The H–C midpoint density in HCNH⁺ from density matrices under an energy cap

HCNH⁺ is linear, in the order H–C–N–H′ along z. It has C–H = 1.10 Å, C–N = 1.14 Å and N–H′ = 1.03 Å. Ĥ is the Coulomb Hamiltonian of 8 electrons (6 more are frozen) in 9 orbitals: 4σ² 5σ² 1π⁴ of Hartree–Fock (RHF) in cc-pVDZ, and the 5 virtual combinations closest to the STO-3G space. Its rounded integrals define a finite-basis problem, not the continuum one. Energies are in mEh, with totals counted from E(RHF) = −93.167 Eh. The Fock levels are 4σ −1174 (56% on N), 5σ −1059 (53% on C), 1π −840 (63% on N), 2π −31 (63% on C), 6σ 111 (29% on H), 7σ 253 (36% on H′) and 8σ 978 (49% on C). Percentages are uncertified weights of orbitals on atoms and, below, of vectors in excitations i → a of the RHF determinant (only the largest are listed).

ψ is the lowest of 1436 ¹A₁ states (in C₂v), and A is the H–C midpoint density, the density of all electrons halfway between those nuclei (in a₀⁻³). Operators are projected on these states. Enclose ⟨A⟩ in ψ by semidefinite programs over the 570 elements of the one- and two-electron density matrices, given the electron number N, the spin S and an upper bound U on the energy. Bounds are rounded outwards. Widths are taken from the printed bounds; other table entries, intermediate steps and diagnostics use unrounded values.

The one-electron matrix of A has the rounded eigenvalues 0 (×8), 0.2602, and the frozen electrons add 0.0022. Filling the unrounded ones from either end with 4 pairs gives A₋ = 0.002 ≤ A ≤ A₊ = 0.523. Shell by shell, RHF gives 0.0022 (frozen electrons) + 2×0.0208 (4σ) + 2×0.1350 (5σ) ≈ 0.314. Every state has ⟨O†O⟩ ≥ 0 for O ~ aa (D), a†a† (Q) and a†a (G), and ⟨O†O + OO†⟩ ≥ 0 for aaa (T1) and a†aa (T2). For O ~ a†a that keep its spin and spatial symmetry, the eigenstate ψ also obeys 12 Brillouin equations ⟨[Ĥ, O]⟩ = 0 (B) and, being the lowest, stability, ⟨[O†, [Ĥ, O]]⟩ ≥ 0 (St). So ⟨A⟩ lies between the extremes of A over all density matrices that pass these tests and have ⟨Ĥ⟩ ≤ U; no gap is needed. With U = −125.35, from full CI, verified dual solutions give these intervals, whose widths are in units of 0.00759, the distance from RHF's 0.31379 to the uncertified true 0.30620:
conditions | largest block | seconds | energy ≥ | ⟨A⟩ | width
D and occupations ≤ 2 | 21 | 0.22 | −3065 | [0.002, 0.523] | 69
DQ | 21 | 0.34 | −1261 | [0.002, 0.469] | 62
DQG | 33 | 0.58 | −146 | [0.262, 0.346] | 11
DQG + B | 33 | 0.59 | −146 | [0.292, 0.313] | 2.8
DQG + T1 + T2 | 245 | 21 | −126.28 | [0.297, 0.316] | 2.5
DQG + T1 + T2 + B | 245 | 22 | −126.28 | [0.3040, 0.3080] | 0.53

B removes 75% of the DQG width. It cannot raise the energy bound, since the relaxed set is closed under orbital rotations. T1 and T2 take the distance from that bound to U from 20.65 to 0.93, for which a square-root law predicts a width of 0.084×√(0.93/20.65) ≈ 0.018; it is 0.019. Keeping occupations between 0 and 2, DQG + B gives [0.283, 0.316] without D, [0.287, 0.315] without Q and [0.059, 0.389] without G.

On states of this N and S, with the squares O†O sorted by O's spin, the DQG certificates read, with rounded multipliers, A − 0.262 ⪰ 0.00107(U − Ĥ) + squares, whose mean in ψ includes 49% from singlet G, 19% from triplet G and 15% from singlet D; and 0.346 − A ⪰ 0.00100(U − Ĥ) + squares, whose mean in ψ includes 57% from singlet G, 16% from triplet G and 12% from triplet D. DQG's extreme one-electron density matrices (uncertified) differ most in:
element | of A | at the minimum | in ψ | at the maximum
5σ–8σ | 0.1054 | −0.135 | −0.015 | 0.104
5σ–7σ | 0.051 | −0.109 | −0.017 | 0.065
4σ–8σ | 0.0413 | −0.053 | −0.006 | 0.036
4σ–7σ | 0.02 | −0.027 | 0.001 | 0.040
The minimum has |⟨[Ĥ, O]⟩| = 390 for the rotation of 5σ into 8σ, and a violated doublet T2 condition, led by a†(1π) a(1π) a(2π). The maximum has |⟨[Ĥ, O]⟩| = 400 for the rotation of 5σ into 8σ, and a violated doublet T2 condition, led by a†(2π) a(2π) a(1π).

Looser caps give these intervals, beside the extremes over genuine states under the same cap:
cap U | all ¹A₁ states (uncertified) | DQG | DQG + B | DQG + B + St
none | – | [0.002, 0.523] | [0.002, 0.523] | [0.002, 0.487]
0 (RHF) | [0.199, 0.405] | [0.189, 0.411] | [0.250, 0.327] | [0.250, 0.326]
−116.7 (CISD) | [0.278, 0.333] | [0.254, 0.354] | [0.288, 0.315] | [0.288, 0.315]
−125.35 (full CI) | [0.3052, 0.3072] | [0.262, 0.346] | [0.292, 0.313] | [0.292, 0.313]

Under the RHF and CISD caps, DQG + B gives a narrower interval than perfect knowledge of which density matrices belong to states would. The RHF value, 0.31379, is first excluded by DQG + B, and DQG + T1 + T2 + B proves that correlation in this space lowers ⟨A⟩ by 0.0057 to 0.0098 a₀⁻³.